Temple's bound for LiH₈¹⁰⁺ as a capped square antiprism

Nuclei 1–4 (charge 1) are at height z = 0.72, 0.84 from the z axis, at azimuths 0°, 90°, 180° and 270°; nuclei 5–8 (charge 1) are at height z = −0.72, 0.84 from the z axis, at azimuths 45°, 135°, 225° and 315°; nucleus 9 (charge 3) is at (0,0,1.92). They are held fixed. An electron in ℝ³, at distances r₁, …, r₉ from them, has H = −½Δ − 1/r₁ − … − 1/r₈ − 3/r₉ in atomic units. We enclose its ground energy E from a trial function's mean ⟨H⟩ and variance σ².

Bounds are rounded outwards (lower ones down, upper ones up), and gaps come from the printed numbers. Each basis's ⟨H⟩ and Eckart's numerator are rounded up, and ρ and Eckart's denominator down.

The point group C₄v makes the sites within {1–4} and {5–8} equivalent. The distances, which the sums use unrounded, are
site | to 1–4 | to 5–8 | to 9 | others' charge/distance, summed | ⟨H⟩ in its 1s orbital
1 | 1.19 (×2), 1.68 | 1.58 (×2), 2.12 (×2) | 1.46 | 6.54 | −6.19
5 | 1.58 (×2), 2.12 (×2) | 1.19 (×2), 1.68 | 2.77 | 5.57 | −5.48
9 | 1.46 (×4) | 2.77 (×4) | – | 4.17 | −8.67

The ground state has no node, so the group leaves it unchanged, and all trial functions below are invariant too. If ρ is at most the next level of that symmetry, then ⟨(H−E)(H−ρ)⟩ ≥ 0, so E ≥ ⟨H⟩ − σ²/(ρ − ⟨H⟩) once ⟨H⟩ < ρ. Birman–Schwinger with N Sturmian shells on each of the 9 sites and a bounded tail certifies these floors under the first three such levels:
N | lowest | second | third | time
2 | −16.1 | −9.87 | −9.66 | 30 ms
4 | −10.9 | −7.66 | −6.55 | 20 ms
6 | −9.51 | −7.48 | −6.21 | 50 ms
8 | −9.12 | −7.41 | −6.14 | 0.1 s
12 | −8.93 | −7.37 | −6.11 | 1.0 s
14 | −8.895 | −7.359 | −6.096 | 2.7 s
So take ρ = −7.36.

As a first trial function u, add up
2e^(−0.8r₉²) + 10e^(−4r₉²) + 8e^(−25r₉²).
With T = −½Δ and V = T − H, normalized u has ⟨T⟩ = 4.67, ⟨V⟩ = 13.29, ‖Tu‖² = 77.6, 2⟨Tu,Vu⟩ = 233.8 and ⟨V²⟩ = 251.3. So ⟨H⟩ is in [−8.62, −8.61] and σ² = ‖Hu‖² − ⟨H⟩² ≈ 77.6 − 233.8 + 251.3 − 74.2, from unrounded integrals, is at most 21.1, which gives E ≥ −8.62 − 21.1/1.25 ≥ −25.5.

Now give each site Gaussians with exponents 0.2×2.5ʲ, j = 0–31 for s, 1–10 for p, 1–6 for d and 2–4 for f, and keep their combinations of that symmetry; the interval integrals take 39 s. Temple uses the Ritz vector, and Lehmann's bound is Temple's maximized over the basis, which grows in j or in angular momentum, whichever gives the smaller σ². The split is the percentage of σ² within 0.04 of a site, from 0.04 to 0.4, and beyond 0.4 (uncertified).
basis | size | ⟨H⟩ | σ² ≤ | split | Temple | Lehmann | its gap/(−E)
s, j≤3 | 12 | −8.379 | 17.0 | 36/53/11 | −25.07 | −16.38 | 91%
s, j≤6 | 21 | −8.754 | 14.1 | 84/13/3 | −18.87 | −13.28 | 51%
s, j≤10 | 33 | −8.766 | 3.24 | 84/4/12 | −11.08 | −10.57 | 20%
s, j≤15 | 48 | −8.766 | 0.827 | 38/13/49 | −9.36 | −9.25 | 5.5%
sp, j≤15 | 98 | −8.834 | 0.316 | 87/2/11 | −9.05 | −9.00 | 1.9%
sp, j≤20 | 113 | −8.8349 | 0.0707 | 41/8/51 | −8.883 | −8.877 | 0.48%
spd, j≤20 | 155 | −8.8379 | 0.0302 | 93/1/6 | −8.859 | −8.855 | 0.19%
spd, j≤25 | 170 | −8.83799 | 0.00507 | 57/6/37 | −8.8415 | −8.8411 | 0.035%
spd, j≤31 | 188 | −8.83799 | 0.00248 | 11/14/75 | −8.8397 | −8.8393 | 0.015%
spdf, j≤31 | 215 | −8.838082 | 0.000378 | 51/12/37 | −8.83834 | −8.83832 | 0.0027%
In the last row Temple's bound is 0.000378/1.48 ≈ 0.00026 under ⟨H⟩, and beats the Sturmian floor −8.895.

Raising the top exponent from 1.8×10⁷ to 1.8×10⁹ divides σ² by 6.0 and lifts Temple's bound by 0.018, while the unrounded ⟨H⟩ moves by less than 10⁻⁹. A missing cusp costs variance in proportion to (charge × ψ)² at the site. The best ψ has |ψ| = 0.17 at {1–4}, |ψ| = 0.017 at {5–8} and |ψ| = 2.7 at {9}, which, counting every site, predicts shares of <1%, <1% and 100%; within 0.04 of the sites, the row spd, j≤20 has <1%, <1% and 100%. In the row s, j≤6, Lehmann's vector cuts Temple's error, measured from −8.838082, 2.3-fold although only 51% of it is the wanted state; 44% is the last row's second Ritz state, at −7.34.

Leaving out some of the 215 functions moves the two unrounded bounds as follows:
left out | ⟨H⟩ rises by | Lehmann falls by
j>10 | 5.2×10⁻⁵ | 0.23
exponents up to 0.5 | 0.00030 | 0.0018
p | 0.0052 | 0.052
d | 0.0018 | 0.0091
f | 8.8×10⁻⁵ | 0.00096
those on {1–4} | 0.0052 | 0.0067
those on {5–8} | 5.7×10⁻⁵ | 0.00012
those on {9} | 0.69 | 0.30

The second level's floor from N = 2, −9.87, is under E itself and can't serve as ρ. With ρ = −7.66 from N = 4, Temple's last gap would be 0.00032 in place of 0.00026. Lehmann's method with two levels under ρ = −6.1 gives E ≥ −8.83822. Its floor for the second level of this symmetry, with the second Ritz value, puts that level in [−7.34446, −7.34426], which is [1.49362, 1.49396] above E. By Eckart's inequality, at most (⟨H⟩ − E)/(ρ − E) ≤ 0.00014/1.47 ≤ 9.6×10⁻⁵ of the last Ritz vector's squared norm lies outside the true state. Altogether −8.83822 ≤ E ≤ −8.838082.